Coupled CH₃ and CD₃ tops in 1,1-dimethylsiletane

In 1,1-dimethylsiletane (SMILES C[Si]1(C)CCC1), in one puckered conformation, top 1 is a CH₃ on Si and top 2 a CD₃ on Si. Let φᵢ be top i's angle from the potential's minimum, right-handed about the bond that points out to it. With pᵢ = −i∂/∂φᵢ, yᵢ = 1 − cos 3φᵢ and sᵢ = sin 3φᵢ, the model on the torus is, in cm⁻¹,

H = 5.35p₁² + 2.74p₂² − 0.03p₁p₂ + 291y₁ + 246y₂ + 20y₁y₂ − 23s₁s₂.

The potential was fitted to MP2/def2-TZVP energies of relaxed structures (rms error 1 cm⁻¹), and the kinetic terms come from the moments of inertia; the rounded numbers define H. Each pᵢ is conserved modulo 3. Let E(σ₁,σ₂) be the lowest level with pᵢ ≡ σᵢ, and bound E(0,0), E(1,0), E(0,1), E(1,1) and E(1,−1) well enough to order them. All claims are about this model, not about experiment.

Bounds, including derived ones and the separated tops' levels, are rounded outwards (lower ones down, upper ones up), unless marked ≈. The percentage comes from the printed numbers.

First separate the tops, using −0.03p₁p₂ ≥ −0.015(p₁² + p₂²), 20y₁y₂ ≥ 0 and −23s₁s₂ ≥ −11.5(s₁² + s₂²). Then H ≥ h₁ + h₂, with h₁ = 5.335p₁² + 291y₁ − 11.5s₁² and h₂ = 2.725p₂² + 246y₂ − 11.5s₂². Plane waves with a bounded tail give their two lowest levels from below: h₁ has 77.786 and 227.897 for σ = 0, and 77.787 and 227.84 for σ = ±1; h₂ has 51.149 and 150.915 for σ = 0, and 51.149 and 150.914 for σ = ±1. The sum of the two tops' lowest levels bounds a sector's lowest level. The smaller sum with one top excited, β, bounds its next level.

sector | separable bound | β
(0,0) | 128.935 | 228.701
(1,0) | 128.936 | 228.702
(0,1) | 128.935 | 228.7
(1,1) | 128.936 | 228.701
(1,−1) | 128.936 | 228.701

Against the upper bound E(0,0) ≤ 134.297539 found below, this is 5.36 too low (4.0% of E(0,0), in 400 ms), whereas the product state closest to the last Ritz vector below gives E(0,0) ≤ 134.376, 0.078 higher. Switching on one coupling at a time (uncertified), −0.03p₁p₂ moves the level by −0.00024 and leaves a slack of 0.25; 20y₁y₂ moves the level by 0.32 and leaves a slack of 0.32; −23s₁s₂ moves the level by −0.088 and leaves a slack of 4.8.

In waves with pᵢ = σᵢ + 3kᵢ, the diagonal is the kinetic energy plus 557, and the elements for a step in (p₁, p₂) are −155.5 for ±(3, 0), −133 for ±(0, 3), 10.75 for ±(3, 3) and −0.75 for ±(3, −3). Keep |kᵢ| ≤ M. The Ritz vector's mean and variance, evaluated exactly, go into Temple's inequality with β. In the table it first beats the separable bound at M = 3, where it is 134.681 − 238.70/(228.701 − 134.681) ≈ 132.14 for E(0,0). Differences between sectors are taken before the levels' bounds are rounded.

M | E(0,0) | E(1,0) − E(0,0) | E(0,1) − E(0,0) | E(1,1) − E(1,−1) | time
1 | [−296, 194] | [−545, 493] | [−520, 491] | [−589, 589] | 8 ms
2 | [109, 141] | [−35, 33] | [−33, 33] | [−38, 38] | 20 ms
3 | [132.1, 134.7] | [−3.0, 2.7] | [−3.0, 2.7] | [−3.6, 3.6] | 30 ms
4 | [134.20, 134.31] | [−0.13, 0.11] | [−0.16, 0.12] | [−0.19, 0.19] | 50 ms
5 | [134.2953, 134.2978] | [−0.0015, 0.0037] | [−0.0043, 0.0027] | [−0.0048, 0.0048] | 80 ms
6 | [134.297509, 134.297541] | [0.001187, 0.001252] | [−5×10⁻⁵, 6×10⁻⁵] | [−8×10⁻⁵, 8×10⁻⁵] | 100 ms
7 | [134.297538, 134.297539] | [0.0012204, 0.0012209] | [1.629×10⁻⁵, 1.719×10⁻⁵] | [−7×10⁻⁷, 7×10⁻⁷] | 100 ms
8 | [134.297538, 134.297539] | [0.0012206, 0.0012207] | [1.6914×10⁻⁵, 1.6920×10⁻⁵] | [−3.8×10⁻⁹, 3.7×10⁻⁹] | 200 ms
9 | [134.297538, 134.297539] | [0.0012206, 0.0012207] | [1.6917×10⁻⁵, 1.6918×10⁻⁵] | [−6.4×10⁻¹¹, −3.5×10⁻¹¹] | 300 ms
10 | [134.297538, 134.297539] | [0.0012206, 0.0012207] | [1.6917×10⁻⁵, 1.6918×10⁻⁵] | [−4.9434×10⁻¹¹, −4.9365×10⁻¹¹] | 400 ms
11 | [134.297538, 134.297539] | [0.0012206, 0.0012207] | [1.6917×10⁻⁵, 1.6918×10⁻⁵] | [−4.9400×10⁻¹¹, −4.9399×10⁻¹¹] | 500 ms

The sign of E(1,0) − E(0,0) is fixed at M = 6, the sign of E(0,1) − E(0,0) is fixed at M = 7 and the sign of E(1,1) − E(1,−1) is fixed at M = 9. The last row's bounds also put E(1,0) − E(0,1) in [0.0012037, 0.0012038] and E(1,1) − E(1,0) in [1.6918×10⁻⁵, 1.6919×10⁻⁵], so the order in 1,1-dimethylsiletane is E(0,0) < E(0,1) < E(1,0) < E(1,1) < E(1,−1). The splitting E(1,0) − E(0,0) is 36.592 to 36.596 MHz. For independent tops the splittings would add; here the mean of E(1,±1) departs from that by an amount in [2.28×10⁻¹⁰, 2.29×10⁻¹⁰]. Alone, and uncertified, −0.03p₁p₂ would make E(1,1) − E(1,−1) equal to −3.5×10⁻¹¹, and −23s₁s₂ to 5.4×10⁻¹³.

Gaps and ratios use the printed bounds unless stated. Intermediate decimals and uncertified values are each rounded from full precision. The conclusions use the row M = 11.